Barta and Temple with polynomials for a Coulomb-plus-linear potential in a ball

(a) A particle in the unit ball, with ψ = 0 on the boundary, has H = −∇² + V with V = 12r − 2/r (ħ²/2m = 1). E₀ is its lowest energy. Enclose E₀.
(b) As in (a), with V = 20r − 2/r.
(c) As in (a), with V = 30r − 2/r.

Bounds are rounded outwards (lower ones down, upper ones up), the second level without V is rounded down, and energy variances are rounded up. Gaps and percentages come from the rounded numbers as printed.

(a) The ground state has no node, so work among radial states. Here ∇²ψ = ψ″ + 2ψ′/r, with weight r².

If ψ > 0 inside, Barta's inequality gives E₀ ≥ inf U, where U = Hψ/ψ.

For ψ = (1 − r)(1 − r/2) = 1 − 3r/2 + r²/2, Hψ = 1/r + 11r − 18r² + 6r³, and
  r(2 − r)(U − 69/8) = 2 − 61r/4 + 261r²/8 − 12r³ = (r − 1/4)²(88/5 − 12r) + (361/40)(r − 6/19)² ≥ 0
so E₀ ≥ 69/8 = 8.625.

Without V the second level of this sector is 4π² > 39. As for hydrogen, −(1/5)∇² − 2/r ≥ −1²/(1/5) = −5, which leaves 4/5 of the kinetic energy. As
  V + 2/r = 12r ≥ 0
H's second level is E₁ ≥ 156/5 − 5 > 26 = ρ. If E₁ ≥ ρ, then (H − E₀)(H − ρ) ≥ 0, so a state of mean energy η < ρ and variance σ² gives Temple's bounds η − σ²/(ρ − η) ≤ E₀ ≤ η.

For ψ = 1 − 3r/2 + r²/2, (H − 10)ψ = 1/r − 10 + 26r − 23r² + 6r³. Averaging over the normalized measure, ⟨rⁿ⟩ = 3/(n + 3). Then
  ‖ψ‖² = ⟨1 − 3r + 13r²/4 − 3r³/2 + r⁴/4⟩ = 1 − 9/4 + 39/20 − 3/4 + 3/28 = 2/35
  (ψ, (H − 10)ψ) = ⟨1/r − 23/2 + 83r/2 − 67r² + 107r³/2 − 41r⁴/2 + 3r⁵⟩ = 3/2 − 23/2 + 249/8 − 201/5 + 107/4 − 123/14 + 9/8 = 1/70
  ‖(H − 10)ψ‖² = ⟨1/r² − 20/r + 152 − 566r + 1148r² − 1316r³ + 841r⁴ − 276r⁵ + 36r⁶⟩ = 3 − 30 + 152 − 849/2 + 3444/5 − 658 + 2523/7 − 207/2 + 12 = 8/35
so η = 10 + (1/70)/(2/35) = 41/4 and σ² = (8/35)/(2/35) − (1/4)² = 63/16. Thus E₀ ≥ 41/4 − (63/16)/(26 − 41/4) = 10.

So 10.000 ≤ E₀ ≤ 10.250, a gap of 2.3% of the kinetic energy (10.7). Numerically (uncertified) E₀ ≈ 10.2002. On the same scale the lower bounds 8.625 and 10.000 miss it by 15% and 1.9%, and the upper by 0.47%.

(b) For ψ = (1 − r)(1 − r/2) = 1 − 3r/2 + r²/2, Hψ = 1/r + 19r − 30r² + 10r³, and
  r(2 − r)(U − 21/2) = 2 − 19r + 101r²/2 − 20r³ = (r − 1/5)²(73/2 − 20r) + 6(r − 3/10)² ≥ 0
so E₀ ≥ 21/2 = 10.5.

For ψ = (1 − r)(1 − r + r²/3) = 1 − 2r + 4r²/3 − r³/3, Hψ = 2/r − 4 + 64r/3 − 118r²/3 + 80r³/3 − 20r⁴/3, and
  r(3 − 3r + r²)(U − 12) = 6 − 42r + 94r² − 72r³ + 20r⁴ = 20(r² − 9r/5 + 1/2)² + 9(r − 1/3)² + r²/5 ≥ 0
so E₀ ≥ 12.

As for hydrogen, −(1/5)∇² − 2/r ≥ −1²/(1/5) = −5, which leaves 4/5 of the kinetic energy. As
  V + 2/r = 20r ≥ 0
H's second level is E₁ ≥ 156/5 − 5 > 26 = ρ.

For ψ = 1 − r − r²/2 + r³/2, (H − 14)ψ = −9 + 29r − 14r² − 17r³ + 10r⁴. Averaging over the normalized measure, ⟨rⁿ⟩ = 3/(n + 3). Then
  ‖ψ‖² = ⟨1 − 2r + 2r³ − 3r⁴/4 − r⁵/2 + r⁶/4⟩ = 1 − 3/2 + 1 − 9/28 − 3/16 + 1/12 = 25/336
  (ψ, (H − 14)ψ) = ⟨−9 + 38r − 77r²/2 − 22r³ + 97r⁴/2 − 17r⁵/2 − 27r⁶/2 + 5r⁷⟩ = −9 + 57/2 − 231/10 − 11 + 291/14 − 51/16 − 9/2 + 3/2 = −1/560
  ‖(H − 14)ψ‖² = ⟨81 − 522r + 1093r² − 506r³ − 970r⁴ + 1056r⁵ + 9r⁶ − 340r⁷ + 100r⁸⟩ = 81 − 783/2 + 3279/5 − 253 − 2910/7 + 396 + 3 − 102 + 300/11 = 661/770
so η = 14 + (−1/560)/(25/336) = 1747/125 and σ² = (661/770)/(25/336) − (3/125)² < 11.6. Thus E₀ ≥ 1747/125 − 11.6/(26 − 1747/125) > 13.01.

So 13.01 ≤ E₀ ≤ 13.98, a gap of 8.6% of the kinetic energy (11.3). Numerically (uncertified) E₀ ≈ 13.655. On the same scale the lower bounds 10.50, 12.00 and 13.01 miss it by 28%, 15% and 5.7%, and the upper by 2.9%.

(c) For ψ = (1 − r)(1 − r/2) = 1 − 3r/2 + r²/2, Hψ = 1/r + 29r − 45r² + 15r³, and
  r(2 − r)(U − 25/2) = 2 − 23r + 145r²/2 − 30r³ = (r − 1/5)²(73/2 − 30r) + 24(r − 3/20)² ≥ 0
so E₀ ≥ 25/2 = 12.5.

For ψ = (1 − r)(1 − 5r/4 + r²/2) = 1 − 9r/4 + 7r²/4 − r³/2, Hψ = 5/(2r) − 6 + 65r/2 − 133r²/2 + 105r³/2 − 15r⁴, and
  r(4 − 5r + 2r²)(U − 47/3) = 10 − 230r/3 + 583r²/3 − 544r³/3 + 60r⁴ = 60(r² − 68r/45 + 3/8)² + (1664/135)(r − 45/128)² + 5/128 ≥ 0
so E₀ ≥ 47/3 > 15.66.

As for hydrogen, −(1/5)∇² − 2/r ≥ −1²/(1/5) = −5, which leaves 4/5 of the kinetic energy. As
  V + 2/r = 30r ≥ 0
H's second level is E₁ ≥ 156/5 − 5 > 26 = ρ.

For ψ = 1 − 3r/2 + r²/2, (H − 18)ψ = 1/r − 18 + 56r − 54r² + 15r³. Averaging over the normalized measure, ⟨rⁿ⟩ = 3/(n + 3). Then
  ‖ψ‖² = ⟨1 − 3r + 13r²/4 − 3r³/2 + r⁴/4⟩ = 1 − 9/4 + 39/20 − 3/4 + 3/28 = 2/35
  (ψ, (H − 18)ψ) = ⟨1/r − 39/2 + 167r/2 − 147r² + 124r³ − 99r⁴/2 + 15r⁵/2⟩ = 3/2 − 39/2 + 501/8 − 441/5 + 62 − 297/14 + 45/16 = 13/560
  ‖(H − 18)ψ‖² = ⟨1/r² − 36/r + 436 − 2124r + 5110r² − 6588r³ + 4596r⁴ − 1620r⁵ + 225r⁶⟩ = 3 − 54 + 436 − 1593 + 3066 − 3294 + 13788/7 − 1215/2 + 75 = 17/14
so η = 18 + (13/560)/(2/35) = 589/32 and σ² = (17/14)/(2/35) − (13/32)² < 21.1. Thus E₀ ≥ 589/32 − 21.1/(26 − 589/32) > 15.62.

So 15.66 ≤ E₀ ≤ 18.41, a gap of 23% of the kinetic energy (12.2). Numerically (uncertified) E₀ ≈ 17.785. On the same scale the lower bounds 12.50, 15.66 and 15.62 miss it by 43%, 17% and 18%, and the upper by 5.1%.